A particle on a bow tie with two leads

A particle hops with amplitude −1 along the bonds 1–2, 1–3, 2–3, 3–4, 3–5, 4–5, and along semi-infinite chains: one at site 3 and one at site 4. The graph's sites have energies ε, and the chains' sites 0. Is the bottom of the spectrum, E₀, a bound state below the band edge −2?
  (a) ε = (0, 0, 0, 0, 0)
  (b) ε = (0, 1, 0, 0, 0)
  (c) ε = (0, 0, −1, 1, 0)
  (d) ε = (1, −1, 0, −1, −1)

Bounds are rounded outwards (lower ones down, upper ones up). Percentages come from the rounded numbers as printed.

(a) No hopping is positive, so for any positive ψ, H minus the ratios Hψ/ψ is a sum of squares. The least ratio is therefore a lower bound, even if ψ is not normalizable. Let ψ change by a factor x with each step out along a chain, where the ratio is then −x − 1/x. With x = 3/7 and ψ = (15, 15, 27, 18, 16), Hψ on the graph is
  −15 − 27 = −42, −15 − 27 = −42, −15 − 15 − 18 − 16 − 81/7 = −529/7, −27 − 16 − 54/7 = −355/7, −27 − 18 = −45
The least ratio is −355/126 there and −58/21 outside, so E₀ ≥ −355/126 ≥ −2.8175.

For an upper bound, take x = 2/5 and ψ = (5, 5, 9, 6, 5). A chain at site i has the amplitudes ψᵢx, ψᵢx², …, which add ψᵢ²x²/(1 − x²) to the squared norm and −2ψᵢ²x/(1 − x²) to the energy. Over the chains Σψᵢ² = 117, so ⟨H⟩ = [−2(25 + 45 + 45 + 54 + 45 + 30) − 117·(20/21)]/[192 + 117·(4/21)] = −1049/375 ≤ −2.7973. As that is below −2, the particle binds.

Hence −2.8175 ≤ E₀ ≤ −2.7973, a gap of 2.5% of the trial state's binding energy (2.7973 − 2 = 0.7973). Numerically (uncertified) E₀ ≈ −2.7997, so the lower bound has 88% of the slack.

(b) With x = 4/9 and ψ = (13, 10, 24, 17, 15), Hψ is
  −10 − 24 = −34, 10 − 13 − 24 = −27, −13 − 10 − 17 − 15 − 32/3 = −197/3, −24 − 15 − 68/9 = −419/9, −24 − 17 = −41
The least ratio is −419/153 there and −97/36 outside, so E₀ ≥ −419/153 ≥ −2.7386.

For an upper bound, take x = 3/7 and ψ = (4, 3, 8, 6, 5). Over the chains Σψᵢ² = 100, so ⟨H⟩ = [−2(12 + 32 + 24 + 48 + 40 + 30) + 9 − 100·(21/20)]/[150 + 100·(9/40)] = −312/115 ≤ −2.7130. As that is below −2, the particle binds.

Hence −2.7386 ≤ E₀ ≤ −2.7130, a gap of 3.6% of the trial state's binding energy (2.713 − 2 = 0.713). Numerically E₀ ≈ −2.7158, so the lower bound has 89% of the slack.

(c) With x = 4/11 and ψ = (13, 13, 28, 11, 13), Hψ is
  −13 − 28 = −41, −13 − 28 = −41, −28 − 13 − 13 − 11 − 13 − 112/11 = −970/11, 11 − 28 − 13 − 4 = −34, −28 − 11 = −39
The least ratio is −41/13 there and −137/44 outside, so E₀ ≥ −41/13 ≥ −3.1539.

For an upper bound, take x = 1/3 and ψ = (4, 4, 8, 3, 4). Over the chains Σψᵢ² = 73, so ⟨H⟩ = [−2(16 + 32 + 32 + 24 + 32 + 12) − 64 + 9 − 73·(3/4)]/[121 + 73·(1/8)] = −1082/347 ≤ −3.1181. As that is below −2, the particle binds.

Hence −3.1539 ≤ E₀ ≤ −3.1181, a gap of 3.2% of the trial state's binding energy (3.1181 − 2 = 1.1181). Numerically E₀ ≈ −3.1271, so the lower bound has 75% of the slack.

(d) With x = 3/8 and ψ = (10, 16, 26, 26, 23), Hψ is
  10 − 16 − 26 = −32, −16 − 10 − 26 = −52, −10 − 16 − 26 − 23 − 39/4 = −339/4, −26 − 26 − 23 − 39/4 = −339/4, −23 − 26 − 26 = −75
The least ratio is −75/23 there and −73/24 outside, so E₀ ≥ −75/23 ≥ −3.2609.

For an upper bound, take x = 1/3 and ψ = (3, 5, 8, 8, 7). Over the chains Σψᵢ² = 128, so ⟨H⟩ = [−2(15 + 24 + 40 + 64 + 56 + 56) + 9 − 25 − 64 − 49 − 128·(3/4)]/[211 + 128·(1/8)] = −735/227 ≤ −3.2378. As that is below −2, the particle binds.

Hence −3.2609 ≤ E₀ ≤ −3.2378, a gap of 1.9% of the trial state's binding energy (3.2378 − 2 = 1.2378). Numerically E₀ ≈ −3.2385, so the lower bound has 97% of the slack.